Bose–Bose mixture on the triangular lattice at filling 3/4 + 1/4

Each site of the infinite triangular lattice holds any number of bosons a and b, with n = n_a + n_b. A site has 6 neighbours.
H = −Σ_⟨ij⟩ K_ij + Σ u_i, with K_ij = a_i†a_j + b_i†b_j + h.c. and u = 6n_a(n_a − 1) + 6n_b(n_b − 1) − 3n_a n_b.
Bound e, the lowest energy per site at mean density ⟨n_a⟩ = 3/4 and ⟨n_b⟩ = 1/4.

Bounds and percentage ranges are rounded outwards (lower ends down, upper ends up). Gaps and other percentages come from the printed numbers.

Anderson's bound writes H as a sum of overlapping cluster Hamiltonians h, each at least its lowest level. A chemical potential handles the density: replacing u by v = u + 2.9n_a + 7.59n_b shifts e by 4.0725. Each h conserves N = Σ n, so small N can be diagonalized (levels at or near the minimum are rounded down, to certified floors). For the tail of large N, h is bounded by a sum of one-site floors, since ±K_ij ≤ n_i + n_j, and minimizing over the composition gives u ≥ (9/4)n² − 6n. Of the coefficients of n_a and n_b, the lower is used for n.
A bond has h = −K₁₂ + (1/6)(v₁ + v₂). On |ab, a⟩, |a², b⟩, |a²b, 0⟩ (symmetrized) it is [439/600, −√2, −√2; −√2, 2539/600, −1; −√2, −1, 1939/600]. For N = 0…7 the lowest levels, with their (N_a, N_b), are 0, −0.5167 (1, 0), −0.5173 (1, 1), −0.5177 (2, 1), 0.012 (2, 2), 0.764 (3, 2), 2.046 (3, 3), 3.498 (4, 3). For whole n the floor is 0.375n² − (91/60)n ≥ n − 4.175 on each end, so h ≥ N − 8.35, which is at least −0.35 from N = 8 on. So e ≥ −4.0725 + 3 × (−0.5177) ≥ −5.626.

Trial states bound e from above. The best Gutzwiller product of one-site states that was found has probabilities P(0), P(1), … ≈ 0.282, 0.478, 0.202, 0.035, 0.003, <0.001, … with |⟨a⟩| = 0.79 and |⟨b⟩| = 0.48. From its unrounded amplitudes, on-site energy 0.6531 and hopping −5.0947 give e ≤ −4.441. Products of clusters of 2 sites, holding 1/6 of the bonds, give −4.454.

In the table, a cluster's bonds first have equal weights within a class, each with its share of its ends. Then each u, n_a, n_b and bond gets its own weight. The chemical potential is optimized for every entry. Sectors up to the listed N are certified one by one, on symmetric states, which hold the lowest level by Perron–Frobenius. Gaps from the reweighted bounds to −4.454 are relative to T = 5.10, the size of the hopping energy in the cluster product.
clusters | sites | N ≤ | states in the largest sector | e ≥ (equal) | e ≥ (reweighted) | gap | seconds
bonds | 2 | 18 | 50 | −5.624 | −5.624 | 23% | 0.5
pairs of adjacent bonds | 3 | 16 | 1025 | −5.281 | −5.274 | 16% | 4
triangles | 3 | 13 | 176 | −5.253 | −5.253 | 16% | 0.5
two triangles on one bond | 4 | 20 | 21106 | −5.164 | −5.155 | 14% | 90

Once averaged over the lattice's symmetries, a state has the same ⟨n⟩, ⟨u⟩ and ⟨K⟩ throughout each class, and reweighting exploits that. The optimum of the equally weighted two triangles on one bond has these uncertified averages:
part | averages | its best share of the class's u or K
α: 2 sites of degree 2 | ⟨n⟩ = 1.00, ⟨u⟩ = 0.20 | 0.27
β: 2 sites of degree 3 | ⟨n⟩ = 1.00, ⟨u⟩ = 0.32 | 0.73
4 bonds α–β | ⟨K⟩ = 1.81 | 0.67
1 bond β–β | ⟨K⟩ = 1.81 | 0.33
After reweighting, ⟨u⟩ = 0.27 on sites and ⟨K⟩ = 1.81 on bonds. Leaving the weights of n, of u or of the bonds unoptimized gives −5.161, −5.164 or −5.161. With all weights free, also making equivalent sites agree on every P(n) up to n = 4 adds nothing visible. At the reweighted optimum (−5.155) the 4-site cluster has N = 4, and P(n) ≈ 0.262, 0.502, 0.210, 0.026, <0.001, … on a site of degree 3, against 0.281, 0.479, 0.202, 0.035, 0.003, <0.001, … in the cluster product. Thus −5.155 ≤ e ≤ −4.454, and the Gutzwiller bound is too high by 0.25% to 14% of T.

With the hopping scaled by s, using reweighted triangles:
s | e ≥ | Gutzwiller e ≤
1/4 | −1.530 | −1.283
1/2 | −2.634 | −2.126
3/4 | −3.901 | −3.213
5/4 | −6.651 | −5.747
3/2 | −8.076 | −7.099
2 | −10.974 | −9.887
As e is concave in s, the true hopping energy at s = 1 is at least (−10.974 + 4.454)/1 = −6.52 and at most (−4.454 + 1.53)/0.75 < −3.898.